BeHe₃⁹⁺ as a T: a two-sided bound from Temple's inequality, with the next level bounded by Sturmians

An electron moves around these fixed nuclei, with positions (x, y, z) in bohr:
  1: charge 4 at (−0.055, 0, 0)
  2: charge 2 at (0.545, 0, 0)
  3: charge 2 at (−0.055, 0.6, 0)
  4: charge 2 at (−0.055, −0.6, 0)
E is the ground-state energy. In atomic units, without the constant repulsion between the nuclei, H = −∇²/2 + V, where V is the sum over the nuclei of −(charge)/(distance from the nucleus). Write Δ for ∇².
A variational calculation with many Gaussians gives E ≈ −18.037 (computed). It guides the search, but the proof does not rely on it. The task is to bound E from both sides, without a basis set. Proved bounds are rounded outwards at each step, and the window comes from the printed bounds.

Let E₁ be the next level among states that are even in y and z, as the lowest one is. On these states (H − E)(H − E₁) ≥ 0, as no level lies between. For a trial state with mean ⟨H⟩ < E₁ and variance σ² = ⟨H²⟩ − ⟨H⟩², that gives
  ⟨H⟩ − σ²/(E₁ − ⟨H⟩) ≤ E ≤ ⟨H⟩ (Temple's inequality).
E₁ may be replaced by a proved lower bound that is still above ⟨H⟩, but not by a variational estimate, which is too high. So first bound E₁ from below.

Let T = (k² − ∇²)/2. By the Birman–Schwinger principle, H has as many levels below −k²/2 as −kT⁻¹V has eigenvalues above k. For one nucleus of charge Z, that operator's eigenvalues are Z/n, and its eigenfunctions are the Sturmians of shell n, which are hydrogen-like orbitals that all have the exponent k. Keep the shells n ≤ N on each nucleus, and raise its other eigenvalues to Z/(N + 1). In the inner product ⟨f|T|g⟩, that gives
  −kT⁻¹V ≤ C + F,
where the number C is the sum of Z/(N + 1) over the nuclei, and F is the sum of Z(1/n − 1/(N + 1)) times the projection on each shell that is kept. F has finite rank, so its eigenvalues are those of a small matrix of the Sturmians' overlaps. These are polynomials times exponentials, such as (1 + kR) exp(−kR) for two 1s Sturmians a distance R apart. If C plus F's second largest eigenvalue on these states is at most k, then E₁ ≥ −k²/2. Each step tries one more shell on each group of nuclei, up to N = 3, and keeps the best if it gains enough. Here are the smallest such k, rounded up, as shells are added, where N is listed for the groups of nuclei {1}, {2} and {3, 4}:
  N | size of the matrix | C | k | F's two largest eigenvalues | −k²/2, rounded down
  1, 1, 1 | 3 | 5.000 | 5.98 | 2.093, 0.972 | −17.89
  2, 1, 1 | 5 | 4.333 | 5.59 | 2.780, 1.251 | −15.63
  1, 2, 1 | 5 | 4.667 | 5.95 | 2.180, 1.280 | −17.71
  1, 1, 2 | 6 | 4.333 | 5.55 | 2.331, 1.216 | −15.41 (kept)
  2, 1, 2 | 8 | 3.667 | 5.08 | 3.089, 1.413 | −12.91 (kept)
  1, 2, 2 | 8 | 4.000 | 5.27 | 2.531, 1.269 | −13.89
  1, 1, 3 | 12 | 4.000 | 5.36 | 2.599, 1.355 | −14.37
  3, 1, 2 | 12 | 3.333 | 5.03 | 3.432, 1.695 | −12.66
  2, 2, 2 | 10 | 3.333 | 4.89 | 3.303, 1.552 | −11.96
  2, 1, 3 | 14 | 3.333 | 4.86 | 3.404, 1.523 | −11.81 (kept)
  3, 1, 3 | 18 | 3.000 | 4.82 | 3.748, 1.811 | −11.62
  2, 2, 3 | 16 | 3.000 | 4.69 | 3.648, 1.681 | −11.00 (kept)
One more step, not shown, raises the bound by less than 5% of its distance from the computed E, so it is not kept. At k = 4.69, the condition was verified in interval arithmetic, which proves E₁ ≥ −11.

Terms that are alike share a coefficient, and are written as sums:
  Σ is over all the nuclei
  Σ_A is over nucleus 1
  Σ_B is over nucleus 2
  Σ_C is over nuclei 3 and 4
  Σ_K is over the pair (1, 2), 0.60 apart
  Σ_L is over the pairs (1, 3) and (1, 4), 0.60 apart
  Σ_M is over the pairs (2, 3) and (2, 4), 0.85 apart
  Σ_T is over the triples (1, 2, 3) and (1, 2, 4)
Inside a sum, a, b and d are the electron's distances from the first, second and third nucleus. So |∇a| = 1 and Δa = 2/a, and c = ∇a·∇b is the cosine of the angle between the directions to the two nuclei. Also r² = x² + y² + z².

Now take ψ = P, with P a combination of Slater-like functions, so that Hψ = VP − ΔP/2. The variance is the mean square of Hψ/ψ − ⟨H⟩, the deviation of the local energy. The tables of regions show where that is large, but do not steer the search. Each round scans a fixed list of functions, with exponents and constants sized from the variational calculation, skipping any that are nearly combinations of those in use. Of the candidates that do not raise ⟨H⟩ too far, it keeps the one that gives the least σ². The others shown are sampled afterwards, favouring a low σ² or ⟨H⟩ but leaving out near-ties with the one kept. These rounds are only computed, and the last state is then treated rigorously.

Using the computed E, draw an exponent at random near 0.9√(−2E), and round it. Start with equal orbitals on all the nuclei, P = Σ(exp(−5.7a)).
Then ⟨H⟩ ≈ −13.50 and σ² ≈ 260. Temple's correction is about 260/2.5 ≈ 100.

Round 1. The variance comes from these regions:
  region | probability | share of σ² | mean deviation there
  within 0.2 of nucleus 1 | 10% | 3% | −4
  within 0.2 of nucleus 2 | 8% | 28% | 16
  within 0.2 of nucleus 3 or 4 | 16% | 57% | 18
  in between | 60% | 11% | −5
  over 0.5 from every nucleus | 6% | 1% | −6
Some of the candidates have these Laplacians:
  f = Σ_K((a + b)² exp(−2.85a − 2.85b)), Δf = Σ_K((4(a + b)/a − 5.7(a + b)²/a + 4(a + b)/b − 5.7(a + b)²/b + 4(1 + c) − 22.8(1 + c)(a + b) + 16.245(1 + c)(a + b)²) exp(−2.85a − 2.85b)).
  f = Σ_K(ab exp(−2.85a − 2.85b)), Δf = Σ_K((2a/b + 2b/a − 5.7a(2 + c) − 5.7b(2 + c) + 2c + 16.245ab(1 + c)) exp(−2.85a − 2.85b)).
  f = Σ_L(b² exp(−5.7a)), Δf = Σ_L((6 − 11.4b²/a + 32.49b² − 22.8bc) exp(−5.7a)).
  f = Σ_L((b² − a²) exp(−10b)), Δf = Σ_L((20a²/b − 60b − 100a² + 40ac + 100b²) exp(−10b)).
  f = Σ_K((b² − a²) exp(−10b)), Δf = Σ_K((20a²/b − 60b − 100a² + 40ac + 100b²) exp(−10b)).
With the coefficients that minimize σ² for each of the 90 candidates, the results include:
  function | its coefficient | ⟨H⟩ | σ²
  Σ_K((a + b)² exp(−2.85a − 2.85b)) | 17 | −15.25 | 29.2
  Σ_K(ab exp(−2.85a − 2.85b)) | 39 | −15.15 | 41.2
  Σ_T((a + b + d) exp(−1.9a − 1.9b − 1.9d)) | 12 | −16.53 | 23.0
  Σ_L(b² exp(−5.7a)) | 17 | −17.74 | 37.0
  Σ_L((b² − a²) exp(−10b)) | 1.4 | −14.94 | 137
  Σ_T(abd exp(−1.9a − 1.9b − 1.9d)) | 44 | −13.82 | 30.5
  Σ_K((b² − a²) exp(−10b)) | 1.3 | −14.09 | 204
Keep Σ_T((a + b + d) exp(−1.9a − 1.9b − 1.9d)). Rounded, P = Σ(exp(−5.7a)) + 10 Σ_T((a + b + d) exp(−1.9a − 1.9b − 1.9d)).
Then ⟨H⟩ ≈ −16.5 and σ² ≈ 23. Temple's correction is about 23/5.5 ≈ 4.2.

Round 2. The variance comes from these regions:
  region | probability | share of σ² | mean deviation there
  within 0.2 of nucleus 1 | 7% | 66% | −11
  within 0.2 of nucleus 2 | 4% | 6% | 4
  within 0.2 of nucleus 3 or 4 | 5% | 12% | 5
  in between | 68% | 13% | 0.2
  over 0.5 from every nucleus | 16% | 3% | 1.8
Some of the candidates have these Laplacians:
  f = Σ_A(a exp(−5.7a)), Δf = Σ_A((2/a − 22.8 + 32.49a) exp(−5.7a)).
  f = Σ_K(exp(−5.7a)/(1 + b)), Δf = Σ_K((−11.4/(a(1 + b)) + 32.49/(1 + b) − 2/(b(1 + b)²) + 11.4c/(1 + b)² + 2/(1 + b)³) exp(−5.7a)).
  f = Σ_L(exp(−5.7a)/(0.3 + b)), Δf = Σ_L((−11.4/(a(0.3 + b)) + 32.49/(0.3 + b) − 2/(b(0.3 + b)²) + 11.4c/(0.3 + b)² + 2/(0.3 + b)³) exp(−5.7a)).
With the coefficients that minimize σ² for each of the 89 candidates, the results include:
  function | its coefficient | ⟨H⟩ | σ²
  Σ_A(a exp(−5.7a)) | −19 | −16.21 | 16.3
  Σ_K(exp(−5.7a)/(1 + b)) | 23 | −17.69 | 3.97
  Σ_L(exp(−5.7a)/(0.3 + b)) | 8.9 | −17.75 | 3.74
Keep Σ_L(exp(−5.7a)/(0.3 + b)). Rounded, P = Σ(exp(−5.7a)) + 34 Σ_T((a + b + d) exp(−1.9a − 1.9b − 1.9d)) + 9 Σ_L(exp(−5.7a)/(0.3 + b)).
Then ⟨H⟩ ≈ −17.75 and σ² ≈ 3.7. Temple's correction is about 3.7/6.8 ≈ 0.54.

Round 3. The variance comes from these regions:
  region | probability | share of σ² | mean deviation there
  within 0.2 of nucleus 1 | 16% | 32% | −1.7
  within 0.2 of nucleus 2 | 3% | 2% | 0.5
  within 0.2 of nucleus 3 or 4 | 3% | 1% | 0.6
  in between | 66% | 46% | within ±0.05
  over 0.5 from every nucleus | 12% | 19% | 2.1
Some of the candidates have these Laplacians:
  f = exp(−10√(0.3 + r²)), Δf = (100r²/(0.3 + r²) + 10r²/((0.3 + r²)√(0.3 + r²)) − 30/√(0.3 + r²)) exp(−10√(0.3 + r²)).
  f = exp(−5.7√(0.3 + r²)), Δf = (32.49r²/(0.3 + r²) + 5.7r²/((0.3 + r²)√(0.3 + r²)) − 17.1/√(0.3 + r²)) exp(−5.7√(0.3 + r²)).
  f = x exp(−5.7√(0.1 + r²))/(0.1 + r²), Δf = (−28.5x/((0.1 + r²)√(0.1 + r²)) − 10x/(0.1 + r²)² + 32.49r²x/(0.1 + r²)² + 28.5r²x/((0.1 + r²)²√(0.1 + r²)) + 8r²x/(0.1 + r²)³) exp(−5.7√(0.1 + r²)).
  f = Σ_M(ab exp(−5a − 5b)), Δf = Σ_M((2a/b + 2b/a − 10a(2 + c) − 10b(2 + c) + 2c + 50ab(1 + c)) exp(−5a − 5b)).
With the coefficients that minimize σ² for each of the 88 candidates, the results include:
  function | its coefficient | ⟨H⟩ | σ²
  exp(−10√(0.3 + r²)) | 960 | −17.994 | 0.791
  exp(−5.7√(0.3 + r²)) | 99 | −18.011 | 0.971
  x exp(−5.7√(0.1 + r²))/(0.1 + r²) | no gain (meaning under about 1%)
  Σ_M(ab exp(−5a − 5b)) | −1800 | −17.780 | 3.45
  Σ_A(a exp(−5.7a)) | 32 | −18.002 | 0.911
Keep exp(−10√(0.3 + r²)). Rounded, P = Σ(exp(−5.7a)) + 20 Σ_T((a + b + d) exp(−1.9a − 1.9b − 1.9d)) + 8.2 Σ_L(exp(−5.7a)/(0.3 + b)) + 1000 exp(−10√(0.3 + r²)).
Then ⟨H⟩ ≈ −17.99 and σ² ≈ 0.81. Temple's correction is about 0.81/7.0 ≈ 0.12.

Round 4. The variance comes from these regions:
  region | probability | share of σ² | mean deviation there
  within 0.2 of nucleus 1 | 21% | 14% | −0.2
  within 0.2 of nucleus 2 | 2% | 7% | −1.0
  within 0.2 of nucleus 3 or 4 | 2% | 6% | −0.3
  in between | 66% | 47% | 0.1
  over 0.5 from every nucleus | 9% | 26% | 0.4
Some of the candidates have these Laplacians:
  f = Σ_K(a² exp(−5.7b)), Δf = Σ_K((6 − 11.4a²/b + 32.49a² − 22.8ac) exp(−5.7b)).
  f = Σ_B(a² exp(−5.7a)), Δf = Σ_B((6 − 34.2a + 32.49a²) exp(−5.7a)).
  f = Σ_M((a − b) exp(−5.7a)), Δf = Σ_M((2/a − 11.4(a − b)/a − 2/b + 11.4(c − 1) + 32.49(a − b)) exp(−5.7a)).
  f = Σ_A(exp(−5.7a)/(1 + a)), Δf = Σ_A((−11.4/(a(1 + a)) + 32.49/(1 + a) − 2/(a(1 + a)²) + 11.4/(1 + a)² + 2/(1 + a)³) exp(−5.7a)).
  f = Σ_B(a³ exp(−5.7a)), Δf = Σ_B((12a − 45.6a² + 32.49a³) exp(−5.7a)).
With the coefficients that minimize σ² for each of the 87 candidates, the results include:
  function | its coefficient | ⟨H⟩ | σ²
  Σ_K(a² exp(−5.7b)) | no gain
  Σ_B(a² exp(−5.7a)) | −22 | −18.011 | 0.572
  Σ_M((a − b) exp(−5.7a)) | −0.27 | −17.992 | 0.754
  Σ_A(exp(−5.7a)/(1 + a)) | 1.8 | −17.992 | 0.780
  Σ_B(a³ exp(−5.7a)) | −19 | −18.003 | 0.687
  Σ_K((a + b)² exp(−2.85a − 2.85b)) | −13 | −18.001 | 0.606
  exp(−5.7√(0.3 + r²)) | 53 | −18.022 | 0.594
Keep Σ_B(a² exp(−5.7a)). Rounded, P = Σ(exp(−5.7a)) + 27 Σ_T((a + b + d) exp(−1.9a − 1.9b − 1.9d)) + 10 Σ_L(exp(−5.7a)/(0.3 + b)) + 1100 exp(−10√(0.3 + r²)) − 20 Σ_B(a² exp(−5.7a)).
Then ⟨H⟩ ≈ −18.008 and σ² ≈ 0.58. Temple's correction is about 0.58/7.0 ≈ 0.083.

Round 5. The variance comes from these regions:
  region | probability | share of σ² | mean deviation there
  within 0.2 of nucleus 1 | 21% | 19% | −0.3
  within 0.2 of nucleus 2 | 2% | 9% | 0.6
  within 0.2 of nucleus 3 or 4 | 2% | 3% | −0.3
  in between | 67% | 48% | 0.1
  over 0.5 from every nucleus | 8% | 21% | 0.2
Some of the candidates have these Laplacians:
  f = y² exp(−10√(0.1 + r²)), Δf = (2 + 100r²y²/(0.1 + r²) + 10r²y²/((0.1 + r²)√(0.1 + r²)) − 70y²/√(0.1 + r²)) exp(−10√(0.1 + r²)).
  f = Σ_A(a² exp(−5.7a)), Δf = Σ_A((6 − 34.2a + 32.49a²) exp(−5.7a)).
With the coefficients that minimize σ² for each of the 86 candidates, the results include:
  function | its coefficient | ⟨H⟩ | σ²
  y² exp(−10√(0.1 + r²)) | −230 | −18.011 | 0.519
  exp(−5.7√(0.3 + r²)) | 53 | −18.028 | 0.442
  Σ_A(a² exp(−5.7a)) | 14 | −18.019 | 0.543
Keep exp(−5.7√(0.3 + r²)). Rounded, P = Σ(exp(−5.7a)) + 16 Σ_T((a + b + d) exp(−1.9a − 1.9b − 1.9d)) + 8.5 Σ_L(exp(−5.7a)/(0.3 + b)) + 600 exp(−10√(0.3 + r²)) − 15 Σ_B(a² exp(−5.7a)) + 50 exp(−5.7√(0.3 + r²)).
Then ⟨H⟩ ≈ −18.027 and σ² ≈ 0.45. Temple's correction is about 0.45/7.0 ≈ 0.064.

Round 6. The variance comes from these regions:
  region | probability | share of σ² | mean deviation there
  within 0.2 of nucleus 1 | 22% | 33% | −0.3
  within 0.2 of nucleus 2 | 2% | 8% | −0.1
  within 0.2 of nucleus 3 or 4 | 2% | 10% | −0.4
  in between | 66% | 37% | 0.1
  over 0.5 from every nucleus | 8% | 12% | 0.3
Some of the candidates have these Laplacians:
  f = z² exp(−5.7√(0.3 + r²))/(0.3 + r²), Δf = (2/(0.3 + r²) − 39.9z²/((0.3 + r²)√(0.3 + r²)) − 14z²/(0.3 + r²)² + 32.49r²z²/(0.3 + r²)² + 28.5r²z²/((0.3 + r²)²√(0.3 + r²)) + 8r²z²/(0.3 + r²)³) exp(−5.7√(0.3 + r²)).
  f = Σ_A(a exp(−15a)), Δf = Σ_A((2/a − 60 + 225a) exp(−15a)).
  f = Σ_C(exp(−5.7a)), Δf = Σ_C((32.49 − 11.4/a) exp(−5.7a)).
  f = Σ_K((a² − b²) exp(−15a)), Δf = Σ_K((−90a + 30b²/a + 225a² − 225b² + 60bc) exp(−15a)).
  f = Σ_L((a − b)² exp(−2.85a − 2.85b)), Δf = Σ_L((4(a − b)/a − 5.7(a − b)²/a − 4(a − b)/b − 5.7(a − b)²/b + 4(1 − c) + 16.245(1 + c)(a − b)²) exp(−2.85a − 2.85b)).
With the coefficients that minimize σ² for each of the 85 candidates, the results include:
  function | its coefficient | ⟨H⟩ | σ²
  z² exp(−5.7√(0.3 + r²))/(0.3 + r²) | −20 | −18.030 | 0.421
  Σ_A(a exp(−15a)) | 6.2 | −18.029 | 0.349
  Σ_C(exp(−5.7a)) | −0.23 | −18.027 | 0.431
  Σ_K((a² − b²) exp(−15a)) | 2.0 | −18.029 | 0.362
  Σ_L((a − b)² exp(−2.85a − 2.85b)) | no gain
Keep Σ_A(a exp(−15a)). Rounded, P = Σ(exp(−5.7a)) + 15 Σ_T((a + b + d) exp(−1.9a − 1.9b − 1.9d)) + 8.6 Σ_L(exp(−5.7a)/(0.3 + b)) + 500 exp(−10√(0.3 + r²)) − 15 Σ_B(a² exp(−5.7a)) + 60 exp(−5.7√(0.3 + r²)) + 6 Σ_A(a exp(−15a)).
Then ⟨H⟩ ≈ −18.029 and σ² ≈ 0.35. Temple's correction is about 0.35/7.0 ≈ 0.050.

Round 7. The variance comes from these regions:
  region | probability | share of σ² | mean deviation there
  within 0.2 of nucleus 1 | 22% | 18% | −0.1
  within 0.2 of nucleus 2 | 2% | 11% | −0.2
  within 0.2 of nucleus 3 or 4 | 2% | 13% | −0.5
  in between | 66% | 43% | 0.02
  over 0.5 from every nucleus | 8% | 15% | 0.3
Some of the candidates have these Laplacians:
  f = Σ_B(a exp(−10a)), Δf = Σ_B((2/a − 40 + 100a) exp(−10a)).
  f = Σ_K(b² exp(−5.7a)), Δf = Σ_K((6 − 11.4b²/a + 32.49b² − 22.8bc) exp(−5.7a)).
  f = Σ_K(exp(−2.85a − 2.85b)/(a + b)), Δf = Σ_K((−5.7/(a(a + b)) − 5.7/(b(a + b)) + 16.245(1 + c)/(a + b) − 2/(a(a + b)²) − 2/(b(a + b)²) + 11.4(1 + c)/(a + b)² + 4(1 + c)/(a + b)³) exp(−2.85a − 2.85b)).
With the coefficients that minimize σ² for each of the 84 candidates, the results include:
  function | its coefficient | ⟨H⟩ | σ²
  Σ_B(a exp(−10a)) | −1.6 | −18.028 | 0.338
  Σ_K((a + b)² exp(−2.85a − 2.85b)) | −11 | −18.030 | 0.268
  Σ_K(b² exp(−5.7a)) | no gain
  Σ_K(exp(−2.85a − 2.85b)/(a + b)) | 2.2 | −18.030 | 0.235
  z² exp(−5.7√(0.3 + r²))/(0.3 + r²) | −21 | −18.031 | 0.324
Keep Σ_K(exp(−2.85a − 2.85b)/(a + b)). Rounded, P = Σ(exp(−5.7a)) + 13 Σ_T((a + b + d) exp(−1.9a − 1.9b − 1.9d)) + 9 Σ_L(exp(−5.7a)/(0.3 + b)) + 400 exp(−10√(0.3 + r²)) − 10 Σ_B(a² exp(−5.7a)) + 80 exp(−5.7√(0.3 + r²)) + 8 Σ_A(a exp(−15a)) + 2 Σ_K(exp(−2.85a − 2.85b)/(a + b)).
Then ⟨H⟩ ≈ −18.030 and σ² ≈ 0.24. Temple's correction is about 0.24/7.0 ≈ 0.034.
One more round still finds a gain, but only seven rounds were planned, so stop here.

For the last state kept, integration with interval arithmetic on boxes, with separate bounds at the nuclei and far away, gives −18.0327 ≤ ⟨H⟩ ≤ −18.0268 and σ² ≤ 0.240. Temple's correction is at most 0.240/7.02 ≤ 0.0342, which proves −18.0669 ≤ E ≤ −18.0268, a window of 0.040.